Choosing moments to bound the energy of a seven-site cluster with 11 bonds in the Hubbard model

The seven sites have one orbital each, and the 11 bonds are 1–2–…–7, 1–7, 2–6, 3–5, 3–7 and 4–6. The Hamiltonian is H = −t Σ hᵢⱼ + U Σ nᵢ↑nᵢ↓, where hᵢⱼ = Σσ (c†ᵢσ cⱼσ + h.c.) hops along a bond. Here t = 1 and U = 8, so energies are in units of t.

E₀ is the lowest energy of this finite lattice model with eight electrons. Which of 10 families of constraints raise a lower bound on it most cheaply?

Bounds are rounded outwards (lower ones down, upper ones up). Unless stated otherwise, gaps and percentages come from the printed numbers.

The one-electron levels are −3.269, −1.273, 0 (twice), 0.670, 1 and 2.872, so eight free electrons close a shell below a gap of 0.670, at a total of −9.08. With the interaction, the best determinant found, with Sᶻ = 1, gives E₀ ≤ 4.0838, and a Lanczos vector of spin 1 over 1225 determinants gives E₀ ≤ 3.6496. Their difference, 0.4342, serves as the correlation energy.

A ground state makes the matrix ⟨A†B⟩ positive semidefinite for A, B in any list of operators, and has ⟨A†(Σnᵢ − 8)⟩ = 0, so the least ⟨H⟩ under these conditions is a lower bound. The first list has 1, cᵢσ, nᵢ, nᵢ↑nᵢ↓, cᵢ↑cᵢ↓, the spins Sᵢ and their adjoints. Averaging over spin rotations and the eight permutations of the sites that preserve H leaves 68 unknown moments, and the bound is −0.3952. No state has the optimal moments found. They make site 1 empty, single and double with probabilities p₀ = 0.000, p₁ = 1.000 and p₂ = 0.000, for which Cauchy–Schwarz limits √(⟨h₁₂⟩² + ⟨h₁₇⟩²) to √(8p₁)(√p₀ + √p₂) = 0.00, yet they have √(1.227² + 1.227²) = 1.74.

At site 2 the equations of motion are
  [c₂↑, H] = −c₁↑ − c₃↑ − c₆↑ + 8n₂↓c₂↑,
  [n₂↓c₂↑, H] = 8n₂↓c₂↑ − (n₂↓c₁↑ − S⁻₂c₁↓ + c†₁↓c₂↑c₂↓) − (n₂↓c₃↑ − S⁻₂c₃↓ + c†₃↓c₂↑c₂↓) − (n₂↓c₆↑ − S⁻₂c₆↓ + c†₆↓c₂↑c₂↓).
They suggest some of these 10 candidates, each taken together with adjoints, spin-rotated images and i ↔ j:
- Hubbard operators: nᵢ↓cᵢ↑ on the 7 sites
- spin-flip hops: c†ᵢ↑cⱼ↓ on the 11 bonds
- triplet pairs: cᵢ↑cⱼ↑ on the 11 bonds
- spin-dressed electrons: Sᶻᵢcⱼ↑ + S⁻ᵢcⱼ↓ on the 11 bonds
- charge-dressed electrons: nᵢcⱼ↑ on the 11 bonds
- exchange operators: Sᵢ·Sⱼ on the 11 bonds
- spin-dressed Hubbard operators: Sᶻᵢ(nⱼ↓ − ½)cⱼ↑ + S⁻ᵢ(nⱼ↑ − ½)cⱼ↓ on the 11 bonds
- distant spin dressings: Sᶻᵢcₖ↑ + S⁻ᵢcₖ↓ on the 8 pairs i, k two bonds apart
- three-site operators: the spin-½ parts of c†cc, one factor per site, on the 21 connected triples
- four-site density matrices: ρ ⪰ 0 on the 26 connected sets of four

Each round tries every candidate left. The table gives the share of the remaining gap that it closes, and in brackets the moments that it adds. Of those that close at least 2% and a third of the round's largest share, the best per added moment is kept. A row ends when its family is kept, and too large means over 3500 moments. We stop after six rounds. Figures for sets whose bounds aren't printed use unrounded values.

candidate | round 1 | round 2 | round 3 | round 4 | round 5 | round 6
Hubbard operators | 55% (24)
spin-flip hops | 0% (49) | 0% (42) | 0% (31) | 0% (29) | 0% (29) | 0% (0)
triplet pairs | 0% (13) | 0% (13) | 0% (13) | 0% (13) | 0% (13) | 0% (0)
spin-dressed electrons | 0% (82) | 60% (93) | 60% (127)
charge-dressed electrons | 12% (81) | 23% (92) | 26% (140) | 15% (150) | 19% (200) | 29% (127)
exchange operators | 0% (41) | 0% (41) | 0% (40) | 0.2% (30) | 5% (14) | 3% (14)
spin-dressed Hubbard operators | 0% (98) | 20% (93) | 25% (154) | 33% (165)
distant spin dressings | 0% (57) | 40% (61)
three-site operators | 0% (539) | 9% (639) | 3% (736) | 24% (727) | 32% (941)
four-site density matrices | 81% (3264) | 81% (3240) | 77% (3182) | 59% (3070) | 64% (2924) | too large

round | added | moments | largest block | seconds for the kept set | E₀ ≥ | gap/correlation energy
1 | Hubbard operators | 92 | 8 | 0.05 | 1.8180 | 422%
2 | distant spin dressings | 153 | 14 | 0.05 | 2.5503 | 253%
3 | spin-dressed electrons | 280 | 21 | 0.2 | 3.2064 | 102%
4 | spin-dressed Hubbard operators | 445 | 28 | 0.2 | 3.3541 | 68%
5 | three-site operators | 1386 | 55 | 3.6 | 3.4495 | 46%
6 | charge-dressed electrons | 1513 | 62 | 3.7 | 3.5067 | 33%

The spin-dressed electrons work together with the Hubbard operators: they raise the bound by under 0.001 in round 1, but by 1.104 in round 2. Once the spin-dressed electrons are in, the gain from charge-dressed electrons falls from 0.282 to 0.064. Leaving one family out of the final set multiplies its gap by 9.0 (Hubbard operators), 1.48 (distant spin dressings), 2.9 (spin-dressed electrons), 1.54 (spin-dressed Hubbard operators), 1.67 (three-site operators) and 1.40 (charge-dressed electrons).

Here are some uncertified moments of the optima found, beside the symmetry-averaged trial state's. Spin correlations are left out where the energy needn't fix them yet.

moment | round 1 | round 2 | round 6 | trial state
⟨n₁⟩ | 1.176 | 1.158 | 1.083 | 1.050
⟨n₂⟩ | 1.137 | 1.109 | 1.089 | 1.071
⟨n₃⟩ | 1.122 | 1.121 | 1.164 | 1.138
⟨n₄⟩ | 1.153 | 1.191 | 1.206 | 1.266
⟨n₁↑n₁↓⟩ | 0.189 | 0.175 | 0.105 | 0.074
⟨n₂↑n₂↓⟩ | 0.155 | 0.130 | 0.117 | 0.100
⟨n₃↑n₃↓⟩ | 0.142 | 0.140 | 0.191 | 0.168
⟨n₄↑n₄↓⟩ | 0.164 | 0.198 | 0.215 | 0.269
⟨h₁₂⟩ | 0.827 | 0.767 | 0.617 | 0.576
⟨h₂₃⟩ | 0.580 | 0.454 | 0.486 | 0.472
⟨h₃₄⟩ | 0.587 | 0.549 | 0.520 | 0.492
⟨h₄₅⟩ | 0.742 | 0.791 | 0.454 | 0.532
⟨S₁·S₂⟩ | – | – | −0.280 | −0.364
⟨S₂·S₃⟩ | – | – | −0.211 | −0.224
⟨S₃·S₄⟩ | – | – | −0.007 | 0.080
⟨S₄·S₅⟩ | – | – | 0.094 | 0.114

The mean occupations per one-electron orbital, each rounded on its own, are:

level | round 1 | round 2 | round 6 | trial state
−3.269 | 2.000 | 1.961 | 1.862 | 1.869
−1.273 | 1.896 | 1.886 | 1.715 | 1.730
0.000 | 1.152 | 1.066 | 1.118 | 1.000
0.670 | 0.826 | 0.836 | 0.856 | 1.022
1.000 | 0.783 | 0.796 | 0.979 | 1.000
2.872 | 0.192 | 0.389 | 0.352 | 0.379

With the multipliers checked in interval arithmetic, the families kept give 3.5067 ≤ E₀ ≤ 3.6496. For other values of U, here is the bracket with the first list and Hubbard operators, and the share of it that one more family closes. Families that would need 1800 moments or more in the original model are left out.

U | −8 | −2 | 1 | 2 | 4 | 16
E₀ ≤ | −34.928 | −14.560 | −6.651 | −4.449 | −1.259 | 12.315
E₀ ≥ | −35.851 | −14.869 | −6.806 | −5.297 | −2.789 | 10.368
spin-flip hops | 0% | 0% | 0% | 0% | 0% | 0%
triplet pairs | 0% | 0% | 0% | 0% | 0% | 0%
spin-dressed electrons | 16% | 36% | 74% | 69% | 58% | 61%
charge-dressed electrons | 42% | 52% | 43% | 17% | 17% | 30%
exchange operators | 0% | 0% | 0% | 0% | 0% | 0%
spin-dressed Hubbard operators | 12% | 5% | 13% | 10% | 12% | 33%
distant spin dressings | 14% | 36% | 53% | 41% | 41% | 34%
three-site operators | 16% | 48% | 40% | 14% | 11% | 7%